Ground-space overlaps and the gap of a spin-1 chain with a polarized valence bond

On an infinite chain with the spin-1 states |+⟩, |0⟩, |−⟩, Ω has amplitudes ⋯A(s₁)A(s₂)⋯, where
A(+) = [[0,3], [0,0]]
A(0) = [[1,0], [0,3]]
A(−) = [[0,0], [−1,0]]
In H = Σhᵢ, each h projects 2 adjacent sites on the kernel of their density matrix in Ω. Bound the bulk gap Δ.

All bounds are rounded outwards (lower ones down, upper ones up). Percentages come from the printed bounds.

The entries of A(s₁)A(s₂) give the 2-site states that occur in Ω:
(1,1): −3|+−⟩ + |00⟩
(1,2): 9|+0⟩ + 3|0+⟩
(2,1): −3|0−⟩ − |−0⟩
(2,2): 9|00⟩ − 3|−+⟩
They span 4 of 9 dimensions. Products of length 2 span all 2×2 matrices and 3 sites have exactly 4 zero-energy states. So on any longer stretch those differ only by their end indices, and Ω is the infinite chain's only one.

Lower bounds. Let εₘ be the least nonzero level of m consecutive terms with open ends. Terms more than 1 apart commute, so their products are ≥ 0, and ‖h‖ ≤ 1. Squaring the block and adding its translates, as Knabe did, then gives Δ ≥ (mεₘ − 1)/(m − 1). Gosset and Mozgunov's weights j(m + 1 − j) on the terms give (25/21)(ε₄ − 1/5) at m = 4. A semidefinite program also finds a γ for which H² − γH splits into positive m-term pieces and positive distant products, so Δ ≥ γ.
m | largest matrix | εₘ ≥ | Knabe | Gosset–Mozgunov | unknowns in the program | γ | seconds
2 | 7 | 7/10 | 2/5 | 2/5 | 5 | 0.400 | 0.03
3 | 19 | 0.5899 | 0.384 | 0.402 | 59 | 0.4395 | 0.07
4 | 51 | 0.5389 | 0.3852 | 0.403 | 525 | 0.44346 | 0.3
5 | 141 | 0.5109 | 0.388 | 0.402 | – | not run | 0.05
6 | 393 | 0.4937 | 0.392 | 0.400 | – | not run | 0.4

The transfer map E(X) = ΣA(s)XA(s)ᵀ is [[1,9], [1,9]] on X₁₁,X₂₂ and 3 on X₁₂ (likewise transposed). From x(x − 3)²(x − 10) = 0 its top eigenvalue is λ = 10, with left eigenvector L = diag(1, 9) and right R = diag(1, 1). The next in modulus is 3, so the correlation length is 0.831.

Inner products of n-site ground states are entries of Eⁿ, here block by block:
E²: [[10,90], [10,90]]; 9
E³: [[100,900], [100,900]]; 27
E⁴: [[1000,9000], [1000,9000]]; 81
E⁵: [[10000,90000], [10000,90000]]; 243
They fix δ = ‖G_XY G_YZ − G_XYZ‖, where G projects on the zero-energy states of adjacent stretches X, Y, Z. Following Fannes, Nachtergaele and Werner, cover the chain by blocks XY of m terms, s = |X| = |Z| sites apart. Each is at least εₘ(1 − G), and those projectors add up to an operator with gap at least 1 − 2δ. Averaging over the s placements gives Δ ≥ (s/m)εₘ(1 − 2δ):
2+1+2 sites: δ² = 9/100, δ ≤ 0.3, Δ ≥ (2/2)·7/10·0.4 ≥ 0.280
2+2+2 sites: δ ≤ 0.0901, Δ ≥ (2/3)·0.5899·0.8198 ≥ 0.322
3+2+3 sites: δ ≤ 0.0901, Δ ≥ (3/4)·0.5389·0.8198 ≥ 0.331
3+3+3 sites: δ ≤ 0.0271, Δ ≥ (3/5)·0.5109·0.9458 ≥ 0.289
4+3+4 sites: δ ≤ 0.0271, Δ ≥ (4/6)·0.4937·0.9458 ≥ 0.311
Nachtergaele's martingale method instead sorts an excitation by the leftmost site Z at which it leaves the ground space. If YZ has n sites and m terms, X is infinite and δ√n < 1, then Δ ≥ εₘ(1 − δ√n)²/m:
∞+2+1 sites: δ ≤ 0.0901, δ√3 ≤ 0.157, Δ ≥ 7/10·0.843²/2 ≥ 0.248
∞+3+1 sites: δ ≤ 0.0271, δ√4 ≤ 0.055, Δ ≥ 0.5899·0.945²/3 ≥ 0.175
∞+4+1 sites: δ ≤ 0.00811, δ√5 ≤ 0.019, Δ ≥ 0.5389·0.981²/4 ≥ 0.129
∞+5+1 sites: δ ≤ 0.00244, δ√6 ≤ 0.006, Δ ≥ 0.5109·0.994²/5 ≥ 0.100
∞+6+1 sites: δ ≤ 0.00073, δ√7 ≤ 0.002, Δ ≥ 0.4937·0.998²/6 ≥ 0.0819

One site has density matrix [[9,0,0], [0,82,0], [0,0,9]]/100. A single mode Σₓe^(ikx)(Oₓ − ⟨O⟩)Ω is orthogonal to Ω, so Δ is at most its energy f/S, where f and S are the Fourier sums over all x of ⟨O₀†HOₓ⟩ and of the connected Cₓ = ⟨O₀†Oₓ⟩. Cₓ and S come from unrounded values. Leaving out each O that repeats a bound:
O | ⟨O⟩ | C₀, C₁, C₂ | f | k | S | Δ ≤
Sᶻ | 0 | 9/50, −9/100, 0 | 0.1768 − 0.1768 cos k | π | 9/25 | 0.983
|+⟩⟨+| | 9/100 | 0.0819, −81/10000, 0 | 0.0884 − (81/5000) cos k | π | 0.0981 | 1.07
|+⟩⟨0| | 0 | 41/50, 27/1000, 81/10000 | 0.829 − 0.379 cos k | 0 | 157/175 | 0.502
|+⟩⟨−| | 0 | 9/100, 0, 0 | 819/5000 − (81/5000) cos k | 0 | 9/100 | 41/25
|0⟩⟨+| | 0 | 9/100, 27/1000, 81/10000 | 0.0827 + 0.00534 cos k | 0 | 117/700 | 0.527
|0⟩⟨0| | 41/50 | 369/2500, 36/625, 0 | 40221/227500 + (25479/227500) cos k | 0 | 657/2500 | 100/91
Optimizing a plane wave of one tensor that replaces the A's on 1, 2, 3, 4, 5 sites (8, 24, 72, 216, 648 parameters, 2 s) gives Δ ≤ 0.4464, 0.44412, 0.44404, 0.44403, 0.44403 at k = 0.

So 0.44346 ≤ Δ ≤ 0.44403, a width of 0.13% of the upper bound. Overlapping blocks reach 75% of the upper bound, and the martingale method 56%.